One electron on the bare nuclei of C₃H₁₀OSi (SMILES OCCC[SiH3])

The 15 nuclei of C₃H₁₀OSi are fixed by this idealized Z-matrix, in bohr and degrees:
O1
C2 O1 2.7
C3 C2 2.9 O1 109
C4 C3 2.9 C2 112 O1 180
Si5 C4 3.55 C3 115 C2 180
H6 O1 1.85 C2 107 C3 180
H7 C2 2.05 O1 109 H6 −60
H8 C2 2.05 O1 109 H6 60
H9 C3 2.1 C2 109 O1 −55
H10 C3 2.1 C2 109 O1 55
H11 C4 2.05 C3 109 C2 60
H12 C4 2.05 C3 109 C2 −60
H13 Si5 2.8 C4 110 C3 −60
H14 Si5 2.8 C4 110 C3 60
H15 Si5 2.8 C4 110 C3 180
One nonrelativistic electron in ℝ³ has H = −½Δ − Σ Zᵢ/rᵢ in atomic units. We enclose the deepest levels of this ion, C₃H₁₀OSi⁴⁹⁺.

Bounds are rounded outwards (lower ones down, upper ones up). Percentages come from the printed numbers.

Near a nucleus Z, the other 14 attract by Φ + U₁ + U₂ + …, where the multipole Uₗ has the angular mean square (Mₗrˡ)²/(2l+1), so M₁ is the field. Its 1s level should be near e = −Z²/2 − Φ. Distances are shown rounded, but all sums use them unrounded.
O1: Φ = 6/2.7 + 6/4.56 + 6/7.15 + 14/10.0 + 1/1.85 + 2×1/3.89 + 2×1/4.96 + 2×1/7.70 + 2×1/10.6 + 1/12.3 ≈ 7.765, so e ≈ −39.765. The fields, 0.82 from C2, 0.29 from H6, 0.29 from C3, 0.14 from Si5 and 10 more, combine to M₁ = 1.40; M₂ = 0.387 and M₃ = 0.168.
Si5: Φ = 8/10.0 + 6/8.06 + 6/5.45 + 6/3.55 + 1/11.6 + 2×1/8.62 + 2×1/5.86 + 2×1/4.59 + 3×1/2.8 ≈ 6.502, so e ≈ −104.502. The fields, 0.48 from C4, 0.20 from C3, 0.13 from H13, 0.13 from H14 and 10 more, combine to M₁ = 0.860; M₂ = 0.156 and M₃ = 0.071.

Cutting space into disjoint balls and their exterior, with Neumann conditions, lowers every level. For a nucleus alone in a ball of radius d, the slopes of hydrogen's regular s and p solutions at Zd give floors, in units of Z²: Si (d = 1) has its first two levels above −0.501×196 and −0.127×196; O (d = 1.1) has its first two levels above −0.501×64 and −0.151×64; C (d = 0.7) has no level under −0.522×36; H (d = 0.6) has no level under −2.557. In Si5's ball the others attract by at most Σ Z/(distance − 1) ≈ 8/9.01 + 6/7.06 + 6/4.45 + 6/2.55 + 1/10.6 + 2×1/7.62 + 2×1/4.86 + 2×1/3.59 + 3×1/1.8, which rounds up to 8.5. The exterior's potential is harmonic, so it is lowest on some ball's surface. For each ball, here are that attraction, the floors under its first two levels, and the floor under the potential on its surface.
ball | others | first | second | surface
O1 | 11.3 | −43.4 | −21.0 | −18.6
C2 | 13.3 | −32.1 | – | −21.9
C3 | 13.8 | −32.6 | – | −22.4
C4 | 13.7 | −32.5 | – | −22.3
Si5 | 8.5 | −106.7 | −33.4 | −22.5
H9 (the worst H) | 13.8 | −16.4 | – | −15.5
So at most 2 levels lie under ρ = −33.4, set by Si5's second level, and the ground energy is at least −106.7, against −1250 for the united atom. The balls tried give no ρ a full hartree above the 1s levels of C, so those aren't enclosed.

With that count, Temple's lower bound lies about σ²/(−33.4 − e) under the energy of a trial function with variance σ². A plain 1s has σ² ≈ M₁²/Z² + 9M₂²/2Z⁴ + 45M₃²/Z⁶. The factor 1 + Σ Uₗ(1/(lZ²) + r/((l+1)Z)), over l ≤ L, cancels those multipoles and gains about 9M₁²/4Z⁴ + 15M₂²/2Z⁶ + 525M₃²/8Z⁸.
O1: σ² ≈ 1.40²/64 + 0.387²/910 + 0.168²/5825 ≈ 0.031, and with every remainder bounded it is at most 0.031, costing 0.031/6.37 = 0.0049. Polarizing gains 0.0011 + 4.3×10⁻⁶ + 1.1×10⁻⁷, and leaves σ² ≤ 0.00023, 1.6×10⁻⁵, 9.8×10⁻⁶ for L = 1, 2, 3.
Si5: σ² ≈ 0.860²/196 + 0.156²/8537 + 0.071²/167323 ≈ 0.0038, and with every remainder bounded it is at most 0.0038, costing 0.0038/71.1 = 5.3×10⁻⁵. Polarizing gains 4.3×10⁻⁵ + 2.4×10⁻⁸ + 2.2×10⁻¹⁰, and leaves σ² ≤ 3.2×10⁻⁶, 4.6×10⁻⁸, 1.4×10⁻⁸ for L = 1, 2, 3.

Lehmann's method treats the 2 functions together: if (H−λ)(H−ρ) is negative on the span of m of them, m levels lie between λ and ρ. Terms between sites are bounded by Cauchy–Schwarz. This and Ritz's upper bounds take 0.3 s of interval arithmetic. The table has each level's enclosure without polarization, its widths before rounding as L grows, and the best enclosure.
level | near | L=0 | widths at L=1, 2, 3 | best | width/Φ
1 | Si5 | [−104.501605, −104.501551] | 4×10⁻⁸, 6×10⁻¹⁰, 2×10⁻¹⁰ | [−104.501595045, −104.501595044] | 2×10⁻⁸%
2 | O1 | [−39.7696, −39.7647] | 4×10⁻⁵, 2×10⁻⁶, 1×10⁻⁶ | [−39.765788, −39.765786] | 3×10⁻⁵%

To more digits O1's e is in [−39.7647070, −39.7647069], so level 2 lies between 0.00107 and 0.00109 below it. The balls' −106.7 was 2.1% too low.